Ground-state bootstrap of a chain of quartic oscillators

On the whole of ℝ³, with ħ = 1, H = ½(p_x² + p_y² + p_z²) + V and
  V = 0.25(x⁴ + y⁴ + z⁴) + (y² − z²)² + 0.25xy.
Bound the ground energy E₀ on both sides.

Bounds, including derived ones, are rounded outwards (lower ones down, upper ones up). Widths and growth factors come from the printed numbers, and keep two significant digits.

Expanded, V = 0.25x⁴ + 1.25y⁴ − 2y²z² + 1.25z⁴ + 0.25xy. The ground state is invariant under z → −z and (x, y) → (−x, −y). The partial derivatives of V are
  V_x = x³ + 0.25y
  V_y = 5y³ − 4yz² + 0.25x
  V_z = −4y²z + 5z³
Stationarity, ⟨[H, O]⟩ = 0, gives
  O = xp_x: ⟨p_x²⟩ = ⟨x⁴⟩ + 0.25⟨xy⟩
  O = yp_y: ⟨p_y²⟩ = 5⟨y⁴⟩ − 4⟨y²z²⟩ + 0.25⟨xy⟩
  O = zp_z: ⟨p_z²⟩ = −4⟨y²z²⟩ + 5⟨z⁴⟩
  O = xp_y − yp_x: −⟨x³y⟩ + 5⟨xy³⟩ − 4⟨xyz²⟩ + 0.25⟨x²⟩ − 0.25⟨y²⟩ = 0
So E₀ = ⟨ε⟩, with ε = 0.75x⁴ + 3.75y⁴ − 6y²z² + 3.75z⁴ + 0.5xy.

Every state has ⟨O†O⟩ ≥ 0, and the ground state also has ⟨O†[H, O]⟩ ≥ 0, as O cannot lower its energy. For O = ∂_x + W, with a polynomial W, these are ⟨P⟩ ≥ 0 and ⟨N⟩ ≥ 0, where
  P = xV_x + W² − W_x, N = ½V_xx − 2WV_x + 0.5|∇W|², and likewise in the other variables.

From below:
  O = ∂_x + 0.8x + 0.2y: P₁ = x⁴ + 0.64x² + 0.57xy + 0.04y² − 0.8
  O = ∂_y + 0.2x + 0.8y: P₂ = 5y⁴ − 4y²z² + 0.04x² + 0.57xy + 0.64y² − 0.8
  O = ∂_z + 0.8z: P₃ = −4y²z² + 5z⁴ + 0.64z² − 0.8
  ε − 0.5P₁ − 0.5P₂ − 0.5P₃ = 0.25x⁴ + 1.25y⁴ − 2y²z² + 1.25z⁴ − 0.34x² − 0.07xy − 0.34y² − 0.32z² + 1.2
This equals 0.8 + vᵀGv, where the positive pivots of G's Gaussian elimination show that it is a sum of squares:
  v = (z², y², xy, x², 1), G = [1.25, −1, 0, 0, −0.16; −1, 1.25, 0, −0.03, −0.17; 0, 0, 0.06, 0, −0.035; 0, −0.03, 0, 0.25, −0.17; −0.16, −0.17, −0.035, −0.17, 0.4], pivots ≈ 1.3, 0.45, 0.060, 0.25, 0.016
Hence E₀ ≥ 0.8.

From above:
  O = ∂_x + 1.7x: N₄ = −3.4x⁴ + 1.5x² − 0.85xy + 1.445
  O = ∂_y + 3.9y: N₅ = −39y⁴ + 31.2y²z² − 1.95xy + 7.5y² − 2z² + 7.605
  O = ∂_z + 3.9z: N₆ = 31.2y²z² − 39z⁴ − 2y² + 7.5z² + 7.605
  −ε − 0.3N₄ − 0.13N₅ − 0.13N₆ = 0.27x⁴ + 1.32y⁴ − 2.112y²z² + 1.32z⁴ − 0.45x² + 0.0085xy − 0.715y² − 0.715z² − 2.4108
This equals −3.66 + Σ vᵀGv:
  v = (z², y², x², 1), G = [1.32, −1.056, 0, −0.3575; −1.056, 1.32, 0, −0.3615; 0, 0, 0.27, −0.23; −0.3575, −0.3615, −0.23, 1.2492], pivots ≈ 1.3, 0.48, 0.27, 0.074
  v = (y, x), G = [0.008, 0.00425; 0.00425, 0.01], pivots ≈ 0.0080, 0.0077
Hence E₀ ≤ 3.66.

Give weight 1 to x, y and z and weight 2 to each momentum. Both conditions, for all O up to a total weight, and stationarity, for products of two such O, form a semidefinite program in the moments. Its least and greatest ⟨H⟩ bound E₀, and its duals are checked exactly. The width between the bounds is relative to the zero-point energy, E₀ − min V ≈ 1.70.

constraints | free moments | lower | upper | width | seconds
⟨V⟩ with position moments only | 13 | −0.0233 | none | — | 0.02
weight 2, without ⟨O†[H, O]⟩ ≥ 0 | 12 | 0.87 | none | — | 0.02
weight 2 (13 operators) | 12 | 0.87 | 3.56 | 1.6 | 0.05
weight 3 (32 operators) | 32 | 1.667 | 1.82 | 0.090 | 0.1
weight 4 (71 operators) | 65 | 1.67932 | 1.6839 | 0.0027 | 0.8
weight 5 (140 operators) | 129 | 1.6795914 | 1.679607 | 9.2×10⁻⁶ | 6
weight 6 (259 operators) | 225 | 1.67959363 | 1.67959384 | 1.2×10⁻⁷ | 62

Trial states give E₀ ≤ 1.698 (Hartree product) and E₀ ≤ 1.67959367 (24 oscillator states a variable). The bootstrap's upper bound passes the first at weight 4.

With constraints left out at weight 4, each bound's distance from the opposite end of the best interval, [1.67959363, 1.67959367], grows by the factor in brackets:

restriction | lower | upper
momenta appear in no product | 1.656 (×86) | 3.54 (×430)
no O above weight 2 mixes three variables | 1.67931 (×1.0) | 1.6839 (×1.0)
⟨O†O⟩ only without momenta | 1.14 (×2000) | 2.03 (×81)
⟨O†O⟩ only to weight 3 | 1.669 (×39) | 1.741 (×14)
no O of weight 4 acts on y | 1.6727 (×25) | 1.755 (×18)

The same constraints bound other means. The further columns are uncertified.

mean of | certified at weight 4 | a loose optimum at weight 2, without ⟨O†[H, O]⟩ ≥ 0 | Hartree product state
x² | [0.4576, 0.4593] | 0.6548 | 0.46
y² | [0.3141, 0.3179] | 0.65 | 0.31
z² | [0.3130, 0.3167] | 0.64 | 0.31
xy | [−0.0280, −0.0264] | −0.13 | 0 within 10⁻⁴
y²z² | [0.1162, 0.1189] | 0.41 | 0.094
x²z² | [0.1431, 0.1463] | 0.42 | 0.14
x⁴ | [0.56735, 0.56804] | 0.4288 | 0.56
p_x² | [0.56066, 0.56111] | 0.40 | 0.56

The loose optimum has ⟨x⁴⟩/⟨x²⟩² = 1.00, as if |x| took a single value, while the true ratio is in [2.689, 2.713]. The covariance of x and y is in [−0.0280, −0.0264], so they are anticorrelated. The variance of z is at least 0.313, so the dipole sum rule makes its polarizability at least 4 × 0.313² ≥ 0.391.